Temple's bound for H₅⁴⁺ as a trigonal umbrella

Nucleus 1 (charge 1) is at (0,0,0); nuclei 2–4 (charge 1) are at height z = −1.6, 2.4 from the z axis, at azimuths 0°, 120° and 240°; nucleus 5 (charge 1) is at (0,0,3.2). They are held fixed. An electron in ℝ³, at distances r₁, …, r₅ from them, has H = −½Δ − 1/r₁ − … − 1/r₅ in atomic units. We enclose its ground energy E from a trial function's mean ⟨H⟩ and variance σ².

Bounds are rounded outwards (lower ones down, upper ones up), and gaps come from the printed numbers. Each basis's ⟨H⟩ and Eckart's numerator are rounded up, and ρ and Eckart's denominator down.

The point group C₃v makes the sites within {2–4} equivalent. The distances, which the sums use unrounded, are
site | to 1 | to 2 | to 3 | to 4 | to 5 | others' charge/distance, summed | ⟨H⟩ in its 1s orbital
1 | 0 | 2.88 | 2.88 | 2.88 | 3.2 | 1.35 | −1.84
2 | 2.88 | 0 | 4.16 | 4.16 | 5.37 | 1.01 | −1.51
5 | 3.2 | 5.37 | 5.37 | 5.37 | 0 | 0.872 | −1.37

The ground state has no node, so the group leaves it unchanged, and all trial functions below are invariant too. If ρ is at most the next level of that symmetry, then ⟨(H−E)(H−ρ)⟩ ≥ 0, so E ≥ ⟨H⟩ − σ²/(ρ − ⟨H⟩) once ⟨H⟩ < ρ. Birman–Schwinger with N Sturmian shells on each of the 5 sites and a bounded tail certifies these floors under the first three such levels:
N | lowest | second | third | time
2 | −2.76 | −2.73 | −2.71 | 50 ms
4 | −1.96 | −1.70 | −1.65 | 40 ms
6 | −1.90 | −1.53 | −1.41 | 80 ms
8 | −1.89 | −1.50 | −1.36 | 0.2 s
12 | −1.89 | −1.49 | −1.34 | 1.0 s
16 | −1.881 | −1.480 | −1.328 | 8.8 s
So take ρ = −1.48.

As a first trial function u, add up
2e^(−0.1r₁²) + 10e^(−0.5r₁²) + 6e^(−3r₁²);
2e^(−0.5rᵢ²) + 2e^(−3rᵢ²) for i = 2–4;
e^(−0.5r₅²) + e^(−3r₅²).
With T = −½Δ and V = T − H, normalized u has ⟨T⟩ = 0.479, ⟨V⟩ = 2.332, ‖Tu‖² = 0.871, 2⟨Tu,Vu⟩ = 3.550 and ⟨V²⟩ = 6.380. So ⟨H⟩ is in [−1.853, −1.852] and σ² = ‖Hu‖² − ⟨H⟩² ≈ 0.871 − 3.550 + 6.380 − 3.433, from unrounded integrals, is at most 0.269, which gives E ≥ −1.853 − 0.269/0.372 ≥ −2.58.

Now give each site Gaussians with exponents 0.025×2.5ʲ, j = 0–31 for s, 1–10 for p, 1–6 for d and 2–4 for f, and keep their combinations of that symmetry; the interval integrals take 14 s. Temple uses the Ritz vector, and Lehmann's bound is Temple's maximized over the basis, which grows in j or in angular momentum, whichever gives the smaller σ². The split is the percentage of σ² within 0.12 of a site, from 0.12 to 1.2, and beyond 1.2 (uncertified).
basis | size | ⟨H⟩ | σ² ≤ | split | Temple | Lehmann | its gap/(−E)
s, j≤3 | 12 | −1.822 | 0.312 | 38/53/9 | −2.74 | −2.57 | 40%
s, j≤6 | 21 | −1.867 | 0.211 | 82/14/4 | −2.42 | −2.29 | 23%
s, j≤10 | 33 | −1.869 | 0.0530 | 75/11/14 | −2.01 | −2.00 | 7.0%
s, j≤15 | 48 | −1.8690 | 0.0177 | 24/34/42 | −1.915 | −1.906 | 2.0%
sp, j≤15 | 88 | −1.8789 | 0.00540 | 74/10/16 | −1.893 | −1.892 | 0.70%
sp, j≤20 | 103 | −1.87893 | 0.00193 | 27/28/45 | −1.8838 | −1.8829 | 0.21%
spd, j≤20 | 133 | −1.87932 | 0.000544 | 75/10/15 | −1.8807 | −1.8806 | 0.068%
spd, j≤25 | 148 | −1.879328 | 0.000177 | 25/29/46 | −1.87978 | −1.87973 | 0.021%
spdf, j≤25 | 172 | −1.879349 | 5.76×10⁻⁵ | 72/13/15 | −1.87950 | −1.87949 | 0.0075%
spdf, j≤31 | 190 | −1.8793490 | 1.95×10⁻⁵ | 16/38/46 | −1.879398 | −1.879389 | 0.0021%
In the last row Temple's bound is 1.95×10⁻⁵/0.399 ≈ 4.9×10⁻⁵ under ⟨H⟩, and beats the Sturmian floor −1.881.

Raising the top exponent from 6.1 to 238 divides σ² by 4.0 and lifts Temple's bound by 0.41, while the unrounded ⟨H⟩ moves by 0.001. A missing cusp costs variance in proportion to (charge × ψ)² at the site. The best ψ has |ψ| = 0.53 at {1}, |ψ| = 0.13 at {2–4} and |ψ| = 0.050 at {5}, which, counting every site, predicts shares of 84%, 15% and 1%; within 0.12 of the sites, the row s, j≤6 has 84%, 15% and 1% (rounded to total 100%).

Leaving out some of the 190 functions moves the two unrounded bounds as follows:
left out | ⟨H⟩ rises by | Lehmann falls by
j>10 | 6.0×10⁻⁶ | 0.084
exponents up to 0.0625 | 9.1×10⁻⁷ | 5.0×10⁻⁶
p | 0.0013 | 0.0048
d | 0.00020 | 0.0014
f | 2.0×10⁻⁵ | 0.00024
those on {1} | 0.059 | 0.058
those on {2–4} | 0.014 | 0.0069
those on {5} | 0.00058 | 0.00025

The second level's floor from N = 2, −2.73, is under E itself and can't serve as ρ. With ρ = −1.7 from N = 4, Temple's last gap would be 0.00011 in place of 4.9×10⁻⁵. Lehmann's method with two levels under ρ = −1.33 gives E ≥ −1.879378. Its floor for the second level of this symmetry, with the second Ritz value, puts that level in [−1.47684, −1.47670], which is [0.40250, 0.40268] above E. By Eckart's inequality, at most (⟨H⟩ − E)/(ρ − E) ≤ 2.9×10⁻⁵/0.399 ≤ 7.3×10⁻⁵ of the last Ritz vector's squared norm lies outside the true state. Altogether −1.879378 ≤ E ≤ −1.879349.